Local energies for two electrons on two squares that share a corner

The bonds ⟨ij⟩ are 1–2, 1–3, 2–4, 3–4, 4–5, 4–6, 5–7, 6–7. An up and a down electron hop with amplitude −t, and have energy U on the same site and V on bonded sites. Enclose the lowest eigenvalue E₀ for
  (a) t = 3; U = −8; V = 2
  (b) t = 1; U = 4; V = 2
  (c) t = 1; U = 2; V = −2

Bounds are rounded outwards (lower ones down, upper ones up). Percentages come from the rounded numbers as printed.

(a) Let ψ depend on the particles' sites, in the order named. No off-diagonal element is positive, so by Perron–Frobenius some ground state is nonnegative and has every symmetry. Up to the site permutations (1 7)(2 5 3 6) and (2 3), and exchanging the electrons, the amplitudes (with their weights) are ψ₁ on [1,1] (2), ψ₂ on [1,2] (8), ψ₃ on [1,4] (4), ψ₄ on [1,5] (8), ψ₅ on [1,7] (2), ψ₆ on [2,2] (4), ψ₇ on [2,3] (4), ψ₈ on [2,4] (8), ψ₉ on [2,5] (8), ψ₁₀ on [4,4] (1). The weight w counts the configurations that share an amplitude. H is symmetric for the squared norm Σ wψ², and ⟨H⟩ = Σ wψ(Hψ)/Σ wψ². On the amplitudes, H acts as
  (Hψ)₁ = −8ψ₁ − 12ψ₂
  (Hψ)₂ = −3ψ₁ + 2ψ₂ − 3ψ₃ − 3ψ₆ − 3ψ₇
  (Hψ)₃ = −6ψ₂ − 6ψ₄ − 6ψ₈
  (Hψ)₄ = −3ψ₃ − 3ψ₅ − 6ψ₉
  (Hψ)₅ = −12ψ₄
  (Hψ)₆ = −6ψ₂ − 8ψ₆ − 6ψ₈
  (Hψ)₇ = −6ψ₂ − 6ψ₈
  (Hψ)₈ = −3ψ₃ − 3ψ₆ − 3ψ₇ + 2ψ₈ − 6ψ₉ − 3ψ₁₀
  (Hψ)₉ = −6ψ₄ − 6ψ₈
  (Hψ)₁₀ = −24ψ₈ − 8ψ₁₀
The row sums are −20, −10, −18, −12, −12, −20, −12, −16, −12, −32, so E₀ ≥ −32 (Gershgorin).

For any positive ψ, the lowest level is a weighted average of the entry-by-entry ratios Hψ/ψ, as the overlap of ψ with that nonnegative ground state shows. So the least ratio is a lower bound (Barta), while ⟨H⟩ is an upper bound. ψ = (2, 1, 2, 1, 1, 2, 1, 2, 1, 5) gives Hψ = (−28, −19, −24, −15, −12, −34, −18, −32, −18, −88), with ratios −14, −19, −12, −15, −12, −17, −18, −16, −18, −17.6. The least gives E₀ ≥ −19, and ⟨H⟩ = (−112 − 152 − 192 − 120 − 24 − 272 − 72 − 512 − 144 − 440)/(8 + 8 + 16 + 8 + 2 + 16 + 4 + 32 + 8 + 25) = −2040/127 ≤ −16.0629.

ψ = (6, 4, 5, 3, 3, 8, 4, 7, 4, 19) gives Hψ = (−96, −61, −84, −48, −36, −130, −66, −118, −60, −320), with ratios of about −16, −15.25, −16.8, −16, −12, −16.25, −16.5, −16.86, −15, −16.84. The least gives E₀ ≥ −118/7 ≥ −16.8572, and ⟨H⟩ = (−1152 − 1952 − 1680 − 1152 − 216 − 4160 − 1056 − 6608 − 1920 − 6080)/(72 + 128 + 100 + 72 + 18 + 256 + 64 + 392 + 128 + 361) ≤ −16.3268.

Hence −16.8572 ≤ E₀ ≤ −16.3268, a gap of 6.4% of the trial energy's depth below the best unsymmetrized configuration (at −8). Numerically (uncertified) E₀ ≈ −16.3874, so the lower bound has 89% of the slack.

(b) Now
  (Hψ)₁ = 4ψ₁ − 4ψ₂
  (Hψ)₂ = −ψ₁ + 2ψ₂ − ψ₃ − ψ₆ − ψ₇
  (Hψ)₃ = −2ψ₂ − 2ψ₄ − 2ψ₈
  (Hψ)₄ = −ψ₃ − ψ₅ − 2ψ₉
  (Hψ)₅ = −4ψ₄
  (Hψ)₆ = −2ψ₂ + 4ψ₆ − 2ψ₈
  (Hψ)₇ = −2ψ₂ − 2ψ₈
  (Hψ)₈ = −ψ₃ − ψ₆ − ψ₇ + 2ψ₈ − 2ψ₉ − ψ₁₀
  (Hψ)₉ = −2ψ₄ − 2ψ₈
  (Hψ)₁₀ = −8ψ₈ + 4ψ₁₀
The row sums are 0, −2, −6, −4, −4, 0, −4, −4, −4, −4, so E₀ ≥ −6.

ψ = (1, 2, 5, 4, 4, 2, 3, 4, 4, 4) gives Hψ = (−4, −7, −20, −17, −16, −4, −12, −14, −16, −16), with ratios −4, −3.5, −4, −4.25, −4, −2, −4, −3.5, −4, −4. The least gives E₀ ≥ −17/4 = −4.25, and ⟨H⟩ = (−8 − 112 − 400 − 544 − 128 − 32 − 144 − 448 − 512 − 64)/(2 + 32 + 100 + 128 + 32 + 16 + 36 + 128 + 128 + 16) = −1196/309 ≤ −3.8705.

ψ = (2, 4, 10, 9, 9, 3, 6, 7, 8, 7) gives Hψ = (−8, −13, −40, −35, −36, −10, −22, −28, −32, −28), with ratios of about −4, −3.25, −4, −3.89, −4, −3.33, −3.67, −4, −4, −4. The least gives E₀ ≥ −4, and ⟨H⟩ = (−32 − 416 − 1600 − 2520 − 648 − 120 − 528 − 1568 − 2048 − 196)/(8 + 128 + 400 + 648 + 162 + 36 + 144 + 392 + 512 + 49) = −9676/2479 ≤ −3.9031.

Hence −4 ≤ E₀ ≤ −3.9031, a gap of 2.5% of the trial energy's depth below the best unsymmetrized configuration (at 0). Numerically E₀ ≈ −3.9127, so the lower bound has 90% of the slack.

(c) Now
  (Hψ)₁ = 2ψ₁ − 4ψ₂
  (Hψ)₂ = −ψ₁ − 2ψ₂ − ψ₃ − ψ₆ − ψ₇
  (Hψ)₃ = −2ψ₂ − 2ψ₄ − 2ψ₈
  (Hψ)₄ = −ψ₃ − ψ₅ − 2ψ₉
  (Hψ)₅ = −4ψ₄
  (Hψ)₆ = −2ψ₂ + 2ψ₆ − 2ψ₈
  (Hψ)₇ = −2ψ₂ − 2ψ₈
  (Hψ)₈ = −ψ₃ − ψ₆ − ψ₇ − 2ψ₈ − 2ψ₉ − ψ₁₀
  (Hψ)₉ = −2ψ₄ − 2ψ₈
  (Hψ)₁₀ = −8ψ₈ + 2ψ₁₀
The row sums are −2, −6, −6, −4, −4, −2, −4, −8, −4, −6, so E₀ ≥ −8.

ψ = (1, 2, 3, 2, 2, 2, 2, 4, 2, 4) gives Hψ = (−6, −12, −16, −9, −8, −8, −12, −23, −12, −24), with ratios of about −6, −6, −5.33, −4.5, −4, −4, −6, −5.75, −6, −6. The least gives E₀ ≥ −6, and ⟨H⟩ = (−12 − 192 − 192 − 144 − 32 − 64 − 96 − 736 − 192 − 96)/(2 + 32 + 36 + 32 + 8 + 16 + 16 + 128 + 32 + 16) = −878/159 ≤ −5.5220.

ψ = (4, 7, 8, 4, 3, 5, 7, 12, 6, 13) gives Hψ = (−20, −38, −46, −23, −16, −28, −38, −69, −32, −70), with ratios of about −5, −5.43, −5.75, −5.75, −5.33, −5.6, −5.43, −5.75, −5.33, −5.38. The least gives E₀ ≥ −23/4 = −5.75, and ⟨H⟩ = (−160 − 2128 − 1472 − 736 − 96 − 560 − 1064 − 6624 − 1536 − 910)/(32 + 392 + 256 + 128 + 18 + 100 + 196 + 1152 + 288 + 169) ≤ −5.5972.

Hence −5.75 ≤ E₀ ≤ −5.5972, a gap of 4.2% of the trial energy's depth below the best unsymmetrized configuration (at −2). Numerically E₀ ≈ −5.6038, so the lower bound has 96% of the slack.